A donor in a prolate valley and a magnetic field

The masses along x, y and z are 1, 1 and 2. In effective atomic units H = ½(p_x + A_x)² + ½(p_y + A_y)² + 0.25p_z² − 1/r, with A = 0.1(−y, x, 0) for a field B = 0.2. Enclose E, the lowest level with L_z = m = 0 and odd parity under z → −z, in the 3D continuum.

Bounds are rounded outwards (lower ones down, upper ones up). Gaps and percentages come from the printed numbers.

Without the attraction the spectrum starts at E₀ = 0.1, the lowest Landau level.

Lowering every inverse mass to 0.5 and dropping the harmonic term leaves a Coulomb level with n = 2, so E ≥ −1/(2·0.5·2²) ≥ −0.2500. The kinetic energy contains 0.25(p_x² + p_y² + p_z²) and 0.25(p_x² + p_y²). Each can take part of the charge, as a Coulomb problem in 3 and 2 dimensions with n ≥ 2 and 1/2. Shares in the ratio 2 : 0.125 give E ≥ −1/4.25 ≥ −0.2353. From above, the trial function r e^(−λr) with nℓ = 2p has ⟨H⟩ = 0.35λ² − 0.5λ + 0.015/λ², and λ = 0.8 gives E ≤ −0.1525.

To prove E ≥ ε, show that H − ε has no negative eigenvalue. For a share t of the kinetic energy, write H − ε = [t(p² + λ²)/2 − 1/r] + W. The bracket is diagonal in the Sturmians, which are Coulomb functions with the common exponent λ and ⟨1/r⟩ = 1. Its entries are tλn − 1, with n = radial nodes + ℓ + 1, so only the first few are negative. W is a sum of squares ‖Xψ‖². Projecting each Xψ on a few Sturmians can only lower it, and leaves a finite matrix (Bazley–Fox).

Take t = 0.5, λ = 0.92 and ε = −0.1617, so that W = 0.25|p_x − ip_y − 0.1i(x − iy)|² + 0.0025(x² + y²) + 0.0001 in this sector, where |X|² means X†X. Drop the last term, which is positive. Let c₁ to c₈ be ψ's coefficients on (nℓ) = 2p, 3p, 4p, 4f, 5p, 5f, 6p, 6f. The bracket is nonnegative on all others, and on these it gives
  −0.08c₁² + 0.38c₂² + 0.84c₃² + 0.84c₄² + 1.3c₅² + 1.3c₆² + 1.76c₇² + 1.76c₈².
Projected on n ≤ 4, the term in |p_x − ip_y − 0.1i(x − iy)|² adds
  0.08581(c₁ + 1.062c₂ − 0.2326c₃ + 1.625c₄ − 0.6760c₅ + 0.9473c₆ + 0.1071c₇ − 0.1717c₈)²
  + 0.01429(c₂ + 3.257c₃ − 2.257c₄ − 3.343c₅ + 4.993c₆ + 0.4481c₇ − 0.7186c₈)².
The term in x² + y² adds
  0.01926(c₁ − (3/2)c₂ + (3√10/10)c₃ − (2√10/5)c₄ − (√5/10)c₅ + (√5/5)c₆)²
  + 0.03371(c₂ − (3√10/5)c₃ + (8√10/35)c₄ + (3√5/5)c₅ − (22√5/35)c₆ − (2√35/35)c₇ + (6√10/35)c₈)².
The sum has the diagonal 0.0251, 0.568, 1.13, 1.19, 1.56, 1.80, 1.77, 1.78. Eliminating c₈ down to c₁ gives the pivots 1.78, 1.77, 1.80, 1.49, 1.18, 1.03, 0.531, 0.0044. With no negative pivots, E ≥ −0.1617.

Now every square is projected on n ≤ N + 1. The upper bound is Rayleigh–Ritz's on n ≤ N, with its own λ, and both are checked in interval arithmetic.
N | functions | λ | t | lower | upper | gap/binding | seconds, given λ
2 | 1 | 1.3 | 0.27 | −0.1640 | −0.1525 | 0.045 | 0.05
3 | 2 | 1 | 0.43 | −0.1599 | −0.1532 | 0.026 | 0.05
4 | 4 | 1.5 | 0.21 | −0.15766 | −0.15709 | 0.0022 | 0.04
6 | 9 | 1.5 | 0.21 | −0.157344 | −0.157249 | 3.7e-4 | 0.05
8 | 16 | 2 | 0.12 | −0.1572808 | −0.1572690 | 4.6e-5 | 0.05
11 | 30 | 2 | 0.12 | −0.1572731 | −0.15727127 | 7.1e-6 | 0.06
15 | 56 | 2.5 | 0.079 | −0.15727164 | −0.15727146 | 7.0e-7 | 0.07
The binding energy obeys 0.25727146 ≤ E₀ − E ≤ 0.25727164, and relative gaps use its lower end. The earlier lower bounds fall short of the best upper one by 36% (heaviest mass), 30% (split charge) and 1.7% (the worked projection).

At N = 8 and ε = −0.1572808, W = 0.44|p_x − ip_y − 0.1i(x − iy)|² + 0.0006(x² + y²) + 0.19p_z² + 0.0052808. Without the term in |p_x − ip_y − 0.1i(x − iy)|², the bound is −0.32; without x² + y², the bound is −0.1603; without p_z², the bound is −0.36.

Keeping only the lowest angular momenta (up to max ℓ + 1 in the projections), at N = 8 and the same λ, with t searched afresh:
max ℓ | its weight in ψ at N = 15 (uncertified) | lower | upper
1 | 0.9904 | −0.1609 | −0.1534
3 | 0.0094 | −0.157333 | −0.15717
5 | 1.3e-4 | −0.157282 | −0.1572674

The best Ritz function's moments (uncertified), with the first trial's in brackets, are ⟨1/r⟩ ≈ 0.411 (0.400), ⟨x² + y²⟩ ≈ 4.81 (4.69), ⟨z²⟩ ≈ 5.65 (7.03), ⟨p_x² + p_y²⟩ ≈ 0.230 (0.256) and ⟨p_z²⟩ ≈ 0.459 (0.384).

Varying B:
B | E₀ | binding at least | at most
0.06 | 0.03 | 0.21245 | 0.21247
0.14 | 0.07 | 0.24038 | 0.24040
0.2 | 0.1 | 0.25727 | 0.25728
0.28 | 0.14 | 0.27618 | 0.27619

The sector's lowest level of H + gp_z² is concave in g, and its slope is the mean ⟨p_z²⟩. So the chords between lower bounds at ±g and E ≤ −0.15727146 enclose that mean.
g | lower at g | lower at −g | mean ≥ | ≤
0.07 | −0.12992269 | −0.19663449 | 0.39 | 0.57
0.007 | −0.15411804 | −0.16053976 | 0.450 | 0.467
0.0008 | −0.15690557 | −0.15763921 | 0.4573 | 0.4597